Density-matrix conditions for acrylamide in the Hubbard model

The molecule is C₃H₅NO, with the SMILES C=CC(N)=O. Its five heavy atoms, numbered in that order, have one π orbital each, and the four bonds are 1–2–3–4 and 3–5. The Hamiltonian is H = −t Σ hᵢⱼ + Σ εᵢnᵢ + U Σ nᵢ↑nᵢ↓, where hᵢⱼ = Σσ (c†ᵢσ cⱼσ + h.c.) hops along a bond. Here t = 1 and U = 1.5, so energies are in units of t. The site energy εᵢ is −2.25 on nitrogen 4, −1 on oxygen 5, and 0 elsewhere.

We bound E₀, the lowest energy of this finite lattice model with six π electrons and any spin, by minimizing ⟨H⟩ under conditions that every two-electron density matrix obeys. The dual solutions are verified in interval arithmetic.

Bounds are rounded outwards (lower ones down, upper ones up). Gaps, gains and their percentages come from the printed numbers, and those marked ≤ are rounded up.

The Hückel levels are −2.796, −1.543, −1, 0.463 and 1.627, so six free electrons close a shell below a gap of 1.463. The best determinant found gives E₀ ≤ −7.6347 and a numerical eigenvector of spin 0 over 100 determinants gives E₀ ≤ −7.8080, a correlation energy of 0.1733.

Averaged over spin rotations, the one- and two-electron density matrices have 190 distinct entries, which fix ⟨H⟩ and are tied by ⟨Σnᵢ⟩ = 6 and ⟨c†c(Σnᵢ − 6)⟩ = 0. Condition D asks for ⟨A†A⟩ ≥ 0 for every combination A of products cc, which gives blocks of 15 singlet and 10 triplet pairs. Alone, it lets all 15 electron pairs take the ground state of two electrons with the one-body terms divided by 5. That energy is at least −0.9240 for a singlet and −0.8680 for a triplet, so E₀ ≥ 15×(−0.9240) = −13.8600. This puts 4.78 electrons in one orbital.

Q does the same for c†c†, and G for c†c less a constant, with 25 charge and 25 spin operators. T1 and T2 ask for ⟨A†A + AA†⟩ ≥ 0 with A made of ccc or of c†cc, in which three-electron terms cancel; T2 has 125 spin-½ and 50 spin-3/2 operators.

conditions | largest block | seconds | E₀ ≥ | gap/correlation energy
DQ | 15 | 0.1 | −7.959 | 87%
DG | 25 | 0.2 | −7.8287 | 12%
DQG | 25 | 0.2 | −7.8138 | 3.3%
DQG + T1 | 40 | 0.3 | −7.8086 | 0.35%
DQG + T2 terms within a bond | 29 | 0.3 | −7.8138 | 3.3%
DQG + T2 terms on any two atoms | 65 | 0.4 | −7.8098 | 1.0%
DQG + T1 + T2 | 125 | 1.7 | −7.8081 | 0.058%

The optima found violate the missing conditions by these lowest eigenvalues, for A with a unit vector of coefficients over distinct products of spin orbitals.

optimum | Q (singlet, triplet) | G (charge, spin) | T1 (spin ½, 3/2) | T2 (spin ½, 3/2)
D | −2.0, −2.0 | −4.4, −9.6 | −2.0, −2.0 | −9.6, −9.6
DQ | imposed | −0.058, −0.058 | −0.032, −0.023 | −0.096, −0.059
DG | −0.018, −0.0021 | imposed | −0.012, −0.0043 | −0.021, −0.011
DQG | imposed | imposed | −0.0020, −0.00092 | −0.0035, −0.0026
DQG + T1 | imposed | imposed | imposed | −0.00034, −0.00024

A most violated T2 operator at the DQG optimum has 5%, 66% and 29% of its weight on one, two and three atoms. Of the 0.0057 that T1 and T2 gain together, T1 alone brings 91% and T2 within bonds 0%. Taking one block out of DQG lowers its unrounded bound by 0.030 for G's spin block, 0.011 for Q's singlets, 0.010 for G's charge block and 0.004 for D's singlets, and by under 0.001 for D's triplets or Q's triplets. Some of the uncertified optimal moments compare with the trial state's as follows.

moment | DQ | DQG | all five | trial state
⟨n₁⟩ | 0.936 | 0.931 | 0.932 | 0.932
⟨n₂⟩ | 0.997 | 0.993 | 0.992 | 0.992
⟨n₃⟩ | 0.848 | 0.816 | 0.814 | 0.814
⟨n₄⟩ | 1.835 | 1.830 | 1.830 | 1.830
⟨n₅⟩ | 1.384 | 1.431 | 1.433 | 1.433
⟨n₁↑n₁↓⟩ | 0.117 | 0.135 | 0.136 | 0.136
⟨n₂↑n₂↓⟩ | 0.146 | 0.178 | 0.180 | 0.180
⟨n₃↑n₃↓⟩ | 0.091 | 0.126 | 0.128 | 0.128
⟨n₄↑n₄↓⟩ | 0.837 | 0.833 | 0.834 | 0.834
⟨n₅↑n₅↓⟩ | 0.405 | 0.471 | 0.473 | 0.473
⟨h₁₂⟩ | 1.750 | 1.718 | 1.725 | 1.725
⟨h₂₃⟩ | 0.749 | 0.800 | 0.791 | 0.791
⟨h₃₄⟩ | 0.838 | 0.871 | 0.874 | 0.874
⟨h₃₅⟩ | 1.500 | 1.490 | 1.495 | 1.495
⟨S₁·S₂⟩ | −0.524 | −0.419 | −0.420 | −0.420
⟨S₂·S₃⟩ | −0.099 | −0.085 | −0.076 | −0.076
⟨S₃·S₄⟩ | −0.084 | −0.077 | −0.077 | −0.077
⟨S₃·S₅⟩ | −0.396 | −0.274 | −0.274 | −0.274
natural occupation 2 | 1.956 | 1.977 | 1.978 | 1.978
natural occupation 3 | 1.954 | 1.940 | 1.943 | 1.943
natural occupation 4 | 0.046 | 0.063 | 0.060 | 0.060
natural occupation 5 | 0.046 | 0.021 | 0.020 | 0.020

As the electron number N varies, the first three rungs give these lower bounds.

N | best determinant | trial spin | E₀ ≤ | DQ | DG | DQG | last gap/correlation energy
4 | −7.059 | 0 | −7.136 | −7.220 | −7.197 | −7.154 | 23%
5 | −7.571 | 1/2 | −7.685 | −7.838 | −7.759 | −7.716 | 27%
6 | −7.6347 | 0 | −7.8080 | −7.959 | −7.8287 | −7.8138 | 3.3%
7 | −6.439 | 1/2 | −6.521 | −6.595 | −6.614 | −6.535 | 17%
8 | −4.78804 | 0 | −4.87753 | −4.87754 | −4.928 | −4.87754 | ≤0.02%